Weighted clusters for the spin-1 bilinear-biquadratic model on the NiAs net, b = 0.8

Spins 1 sit on the infinite NiAs net (octahedral and trigonal-prismatic sites). Its 3D cell has four sites (A1, A2, B1, B2), and B1(1,0,0) is B1 shifted by (1,0,0) cells. Each cell's twelve bonds are equivalent, with J = 1: A1–B1, A1–B1(1,0,0), A1–B1(0,−1,0), A1–B2, A1–B2(−1,0,0), A1–B2(0,1,0), A2–B1, A2–B1(1,0,0), A2–B1(0,−1,0), A2–B2(0,0,−1), A2–B2(−1,0,−1), A2–B2(0,1,−1).
H = Σ J [Sᵢ·Sⱼ + b (Sᵢ·Sⱼ)²] counts each bond once, with b = 0.8 and ħ = 1. Bound the ground-state energy per site, e.

Bounds are rounded outwards (lower ones down, upper ones up), and a tiny safety margin can shift even round values. Gaps and percentages come from the printed numbers.

Let c be the mean of ⟨S·S⟩ over the bonds and q that of ⟨(S·S)²⟩ over the bonds. Then e = 3c + 2.4 q. One bond has S·S = −2, −1, 1 at total spin 0, 1, 2, with levels 1.2, −0.2, 1.8. Term by term, e ≥ −3 × 0.2 = −0.6000.

Any state bounds e from above. These repeat a unit along the given cell vectors, perhaps with commuting or disjoint gates on top, so that interval arithmetic can evaluate them on the infinite lattice.
optimized unit | repeated by | e ≤
four unentangled spins | (1,0,0) (0,1,0) (0,0,1) | 1.8 + 10⁻⁶
two 10-site clusters | (3,1,0) (1,2,0) (0,0,1) | 1.7037
two 10-site clusters joined by six 3-site and one 2-site gate | (3,1,0) (1,2,0) (0,0,1) | 1.6485

For Anderson's cluster bound, spread one cell's total couplings, 12 for c and 9.6 for q, over the matching terms in a cluster, to make an operator W. Averaged over its symmetry copies, ⟨W⟩ = 4e in the ground state, so e ≥ λ/4 for its lowest eigenvalue λ. The weights can be tuned, and other terms added with weights that cancel over equivalent places, since neither changes that average. These are six of 45 clusters tried with tuned weights, each the best trade-off of bound and simplicity in its size range, except IV, picked as a weaker contrast:
I, a square: A1, B1, A2, B1(1,0,0)
II, a square with one of its 15 neighbours: A1, B1, A2, B1(1,0,0), B1(0,−1,0)
III, A1 with its six neighbours: A1, B1, B2, B1(1,0,0), B1(0,−1,0), B2(−1,0,0), B2(0,1,0)
IV, a hexagon with one of its 19 neighbours: A1, B1, A1(−1,0,0), B1(−1,−1,0), A1(−1,−1,0), B1(0,−1,0), B2(−1,0,0)
V, A1 with its six neighbours and one further site: A1, B1, B2, B1(1,0,0), B1(0,−1,0), A2, B2(−1,0,0), B2(0,1,0)
VI, A1 with its six neighbours and two further sites: A1, B1, B2, B1(1,0,0), B1(0,−1,0), B2(−1,0,0), B2(0,1,0), A2, A2(0,0,1)

The table has certified lower bounds on e, with the number of free weights in brackets. The gap is from a row's best bound to the best trial state's energy, relative to 1.5515, that state's depth below the infinite-temperature energy 3.2.
cluster | sites | bonds | equal weights | tuned weights | added pair terms | added four-site terms | gap | seconds
I | 4 | 4 | 0.6467 | none free | none free | none free | 65% | <0.1
II | 5 | 6 | 0.8135 | none free | none free | none free | 54% | <0.1
III | 7 | 6 | 1.2086 | none free | none free | none free | 28% | 0.1
IV | 7 | 9 | 0.8578 | 0.9332 (2) | none free | none free | 46% | 0.2
V | 8 | 9 | 1.0503 | 1.2232 (4) | 1.2247 (6) | 1.2303 (15) | 27% | 2
VI | 9 | 12 | 0.9500 | 1.2352 (2) | none free | not run | 27% | 1
On VI, tuned weights close 41% of the gap from 0.9500 and added pair terms none.

Number the sites of VI from 1 to 9. Each row's terms share its weight evenly.
for | terms | equal weight | mean in a ground state of that W | tuned weight
c | 1–2, 1–3, 1–4, 1–5, 1–6, 1–7 | 6 | −0.495 | 10.41
c | 2–8, 3–9, 4–8, 5–8, 6–9, 7–9 | 6 | −0.759 | 1.59
q | 1–2, 1–3, 1–4, 1–5, 1–6, 1–7 | 4.8 | 1.223 | 8.37
q | 2–8, 3–9, 4–8, 5–8, 6–9, 7–9 | 4.8 | 1.137 | 1.23
Equal weights let c be −0.759 on 2–8 but −0.495 on the equivalent 1–2. Tuning gives these two terms the weights 0.27 and 1.7, and both means become −0.662 in a mixture of the tuned W's lowest states. For total Sᶻ = 2, 3, 4, 5, 6, W's lowest levels are 4.9398, 4.9398, 4.9398, 5.5200, 6.4856, and no other sector goes below the least of them. With these rounded weights, interval Cholesky factorization proves W ≥ 4.9398, so e ≥ 1.2349. The table's 1.2352 comes from a separate certificate, with the weights tuned to seven decimals.

The best lower bound is the table's entry for VI with tuned weights, whose certificate isn't printed. So 1.2352 ≤ e ≤ 1.6485, which is 0.1515 to 0.5648 below the unentangled state's 1.8. Diagonalizing 12 sites with periods (2,1,0) (1,2,0) (0,0,1) gives an uncertified 1.5284.
uncertified mean | optimum of cluster VI | best trial state | difference × coefficient in e
c | −0.6620 | −0.9912 | −0.9876
q | 1.3422 | 1.9259 | 1.4009
The last column adds up to 0.4133, which is cluster VI's gap.

Retuning cluster V, without added terms, at other values of b gives these bounds, beside its uncertified means:
b | e ≥ | c | q
0.2 | −2.2030 | −1.16 | 2.14
0.4 | −0.9372 | −1.14 | 2.08
0.6 | 0.2810 | −1.09 | 1.97
1 | 1.9999 | −0.47 | 1.14
1.2 | 2.6295 | −0.37 | 1.04
1.6 | 3.8656 | −0.35 | 1.02
Used as a trial state at another b, the original ground state has energy e + (3q)(b − 0.8), which can't be below that row's bound. Since e ≤ 1.6485, b = 0.2 gives q ≤ (−2.2030 − 1.6485)/(−1.8) ≤ 2.140.